Is there a gap in a qutrit chain with the moves 02 ↔ 21 and 11 ↔ 22?

Each site of an infinite chain has the states |0⟩, |1⟩, |2⟩, and H = Σhᵢ, where hᵢ acts on 2 consecutive sites as P₁ + P₂ + (1/2)P₃, with orthogonal projectors on
P₁: 2|02⟩ − |21⟩
P₂: |11⟩ − |22⟩
P₃: |10⟩
Bound Δ, the infimum of the positive spectrum over all finite defects and domain walls between zero-energy states.

All bounds are rounded outwards (lower ones down, upper ones up). The percentage width comes from the printed bounds, as does the percentage after “at least”, which is rounded down.

Up to period 3, the repeating patterns on which no term acts are 0 and 012.

Upper bounds. H maps a finite defect in such patterns only to other shapes and positions of it, and any positive level among these is at least Δ. A search of hundreds of defects for low levels gave these examples:
- …000 10102 000… and …000 10121 000… form a closed class, which stays in place. On it 5H = [[9,−2], [−2,6]]. Here the lowest level is 1.
- …000 1 000… cannot move. On it H = 1/2.
- …000 1011 000…, …000 1022 000… and …000 1212 000… form a closed class, which stays in place. On it 10H = [[15,−5,0], [−5,18,−4], [0,−4,2]]. Here the lowest level is at most 0.09521, a root of 20x³ − 70x² + 59x − 5.

On 3 sites, h₁+h₂ splits the strings on which it acts into connected classes:
002 021 112 211 222: [[8,−4,0,0,0], [−4,10,0,−4,0], [0,0,5,0,−5], [0,−4,0,7,−5], [0,0,−5,−5,10]]/10, characteristic polynomial x(100x⁴ − 400x³ + 549x² − 298x + 53), eigenvalues 0, 0.357, 0.689, 1.31, 1.64
010 (and 2 more with this spectrum): 1/2
011 022 212: [[5,−5,0], [−5,13,−4], [0,−4,2]]/10, characteristic polynomial x(5x² − 10x + 3), eigenvalues 0, (5 − √10)/5, (5 + √10)/5
020 210: [[8,−4], [−4,7]]/10, characteristic polynomial 10x² − 15x + 4, eigenvalues (15 − √65)/20, (15 + √65)/20
102 121: [[13,−4], [−4,2]]/10, characteristic polynomial 10x² − 15x + 1, eigenvalues (15 − √185)/20, (15 + √185)/20
110 220: [[2,−1], [−1,1]]/2, characteristic polynomial 4x² − 6x + 1, eigenvalues (3 − √5)/4, (3 + √5)/4
111 122 202 221: [[10,−5,0,−5], [−5,5,0,0], [0,0,8,−4], [−5,0,−4,7]]/10, characteristic polynomial x(x − 1)(20x² − 40x + 13), eigenvalues 0, (10 − √35)/10, 1, (10 + √35)/10

Lower bounds. Let εₘ be the least nonzero level of m consecutive terms with open ends. Terms more than 1 apart commute, so their products are ≥ 0, and ‖h‖ ≤ 1. Squaring the block and adding its translates, as Knabe did, then gives Δ ≥ (mεₘ − 1)/(m − 1), which no length below makes positive. More flexibly, a semidefinite program makes Σᵢⱼhᵢhⱼ/(m − |i − j|) − γΣhᵢ/m + Y⊗1 − 1⊗Y ≥ 0 on the block, where Y acts on the excited states of m − 1 terms, within each class of strings that they connect. Over all translates Y cancels and only distant products are missing, so H² ≥ γH and Δ ≥ γ.
m | largest matrix | εₘ ≥ | in the class of | unknowns in Y | γ | seconds
2 | 5 | 0.0699 | 102 | 3 | fails (≈ −0.37) | 0.02
3 | 12 | 0.0149 | 0002 | 31 | fails (≈ −0.24) | 0.07
4 | 31 | 0.00874 | 00002 | 252 | fails (≈ −0.0090) | 0.2
5 | 83 | 0.0158 | 000011 | 1782 | 0.0436 | 4
6 | 225 | 0.0258 | 0000002 | – | not run | 0.3

What mattered at m = 5. Each version of that inequality is limited by a worst block state (uncertified), whose products at distance 0, 1, … add up to about the best γ, in units of its energy. With Y = 0 it has 20, 41, 39, ≈0, ≈0% of its energy on successive terms (averaged over degenerate states), whereas Y forces equal shares.
version | % of its energy in the leading parts of h | products by distance | γ
Y = 0 | P₂: 41, P₃: 39, P₁: 20 | 0.807, −0.954, ≈0, ≈0, ≈0 | none
no products beyond distance 1 | P₂: 38, P₃: 37, P₁: 25 | 0.813, −1.032 | none
full | P₃: 50, P₂: 26, P₁: 24 | 0.7495, −0.8387, 0.0926, 0.0311, 0.0092 | 0.0436

So 0.0436 ≤ Δ ≤ 0.09521, a width of 54% of the upper bound. The level ε₆ ≤ 0.0259, with 5, 22, 24, 30, 16, 3% of its energy on successive terms, lies at least 40% below Δ: the ends put it inside the bulk gap.